An SU(N) antiferromagnet on a graph of eight sites and nine bonds

Each site has one of N colours A, B, …, and Pᵢⱼ swaps two sites. Enclose the lowest eigenvalue E₀ of
  (a) H = P₁₂ + P₂₃ + P₂₄ + P₃₅ + P₃₆ + P₄₅ + P₄₆ + P₅₇ + P₆₈, with N = 3
  (b) H = 3P₁₂ + P₂₃ + 3P₂₄ + P₃₅ + P₃₆ + 3P₄₅ + 3P₄₆ + 3P₅₇ + 3P₆₈, with N = 3
  (c) H = P₁₂ + P₂₃ + 4P₂₄ + 3P₃₅ + 4P₃₆ + 4P₄₅ + 4P₄₆ + P₅₇ + 3P₆₈, with N = 3
  (d) H = 4P₁₂ + 3P₂₃ + 3P₂₄ + 3P₃₅ + 3P₃₆ + 3P₄₅ + 3P₄₆ + 4P₅₇ + 4P₆₈, with N = 3

Bounds are rounded outwards (lower ones down, upper ones up). Percentages come from the rounded numbers as printed.

(a) Each swap is ±1, so E₀ ≥ −9. A group of sites is classified by Young diagrams of at most N rows, written by their row lengths. The sum of the swaps of a new site with the group equals the content of the new box, its column minus its row (Jucys and Murphy). Too few colours forbid the lowest contents. Split H into the left sides of
  P₁₂ + P₂₃ + P₂₄ ≥ −2: site 2's box has content at least 1 − N = −2
  P₃₅ + P₄₅ + P₅₇ ≥ −2: site 5's box has content at least −2
  P₃₆ + P₄₆ + P₆₈ ≥ −2: site 6's box has content at least −2
So E₀ ≥ −6.

For an upper bound, take the antisymmetric states of colours ABC on sites 1, 2 and 3; ABC on sites 4, 6 and 8; AB on sites 5 and 7. A swap is −1 within a group, and between groups its mean is the chance that the two colours agree. So ⟨H⟩ = −1 − 1 + 1/3 + 1/3 + 1/3 + 1/3 − 1 − 1 − 1 = −11/3 ≤ −3.6666.

Hence −6 ≤ E₀ ≤ −3.6666, a gap of 35% of the trial energy's depth below the spectrum's mean (at 3). Numerically (uncertified) E₀ ≈ −5.2985, so the upper bound has 70% of the slack.

(b) Each swap is ±1, so E₀ ≥ −21. Split H into the left sides of
  P₁₂ + P₂₃ + P₂₄ ≥ −2: site 2's box has content at least −2
  2(P₂₄ + P₄₅ + P₄₆) ≥ −4: site 4's box has content at least −2
  P₃₅ + P₄₅ + P₅₇ ≥ −2: site 5's box has content at least −2
  P₃₆ + P₄₆ + P₆₈ ≥ −2: site 6's box has content at least −2
  2P₁₂ + 2P₅₇ + 2P₆₈ ≥ −6
The shared terms add up: 2 + 1 = 3 for P₁₂, P₅₇, P₆₈, P₄₅, P₄₆; 1 + 2 = 3 for P₂₄. So E₀ ≥ −16.

For an upper bound, take the antisymmetric states of colours AB on sites 1 and 2; ABC on sites 3, 6 and 8; ABC on sites 4, 5 and 7. So ⟨H⟩ = 3·(−1) + 1/3 + 3·(1/3) + 1/3 − 1 + 3·(−1) + 3·(1/3) + 3·(−1) + 3·(−1) = −31/3 ≤ −10.3333.

Hence −16 ≤ E₀ ≤ −10.3333, a gap of 33% of the trial energy's depth below the spectrum's mean (at 7). Numerically E₀ ≈ −13.6874, so the upper bound has 59% of the slack.

(c) Each swap is ±1, so E₀ ≥ −25. The swaps of two new sites with a group add up to their two contents minus their own swap, which must be 1 if their boxes share a row and −1 if they share a column. Split H into the left sides of
  P₃₅ + P₃₆ + P₄₅ + P₄₆ ≥ −2: adding 3 and 4 to {5, 6} gives at least 1 − 2 − 1 from (1, 1), −1 + 0 − 1 from (2)
  P₂₃ + P₃₅ + P₃₆ + P₂₄ + P₄₅ + P₄₆ ≥ −3: adding 3 and 4 to {2, 5, 6} gives at least 1 + 2 − 1 from (1, 1, 1), 0 − 2 − 1 from (2, 1), −1 + 0 − 1 from (3)
  P₃₅ + P₄₅ + P₅₇ ≥ −2: site 5's box has content at least −2
  2(P₃₆ + P₄₆ + P₆₈) ≥ −4: site 6's box has content at least −2
  P₁₂ + 3P₂₄ + P₄₅ + P₆₈ ≥ −6
Here 3 + 1 = 4 for P₂₄; 1 + 1 + 1 + 1 = 4 for P₄₅; 1 + 2 = 3 for P₆₈; 1 + 1 + 1 = 3 for P₃₅; 1 + 1 + 2 = 4 for P₃₆, P₄₆. So E₀ ≥ −17.

For an upper bound, take the antisymmetric states of colours AB on sites 1 and 7; ABC on sites 2, 4 and 5; ABC on sites 3, 6 and 8. So ⟨H⟩ = 1/3 + 1/3 + 4·(−1) + 3·(1/3) + 4·(−1) + 4·(−1) + 4·(1/3) + 1/3 + 3·(−1) = −35/3 ≤ −11.6666.

Hence −17 ≤ E₀ ≤ −11.6666, a gap of 27% of the trial energy's depth below the spectrum's mean (at 25/3). Numerically E₀ ≈ −14.2116, so the lower bound has 52% of the slack.

(d) Each swap is ±1, so E₀ ≥ −30. Split H into the left sides of
  3(P₁₂ + P₂₃ + P₂₄) ≥ −6: site 2's box has content at least −2
  3(P₃₅ + P₄₅ + P₅₇) ≥ −6: site 5's box has content at least −2
  3(P₃₆ + P₄₆ + P₆₈) ≥ −6: site 6's box has content at least −2
  P₁₂ + P₅₇ + P₆₈ ≥ −3
Here 1 + 3 = 4 for P₁₂, P₅₇, P₆₈. So E₀ ≥ −21.

For an upper bound, take the antisymmetric states of colours ABC on sites 1, 2 and 3; ABC on sites 4, 6 and 8; BC on sites 5 and 7. So ⟨H⟩ = 4·(−1) + 3·(−1) + 3·(1/3) + 3·(1/3) + 3·(1/3) + 3·(1/3) + 3·(−1) + 4·(−1) + 4·(−1) = −14.

Hence −21 ≤ E₀ ≤ −14, a gap of 29% of the trial energy's depth below the spectrum's mean (at 10). Numerically E₀ ≈ −18.7394, so the upper bound has 68% of the slack.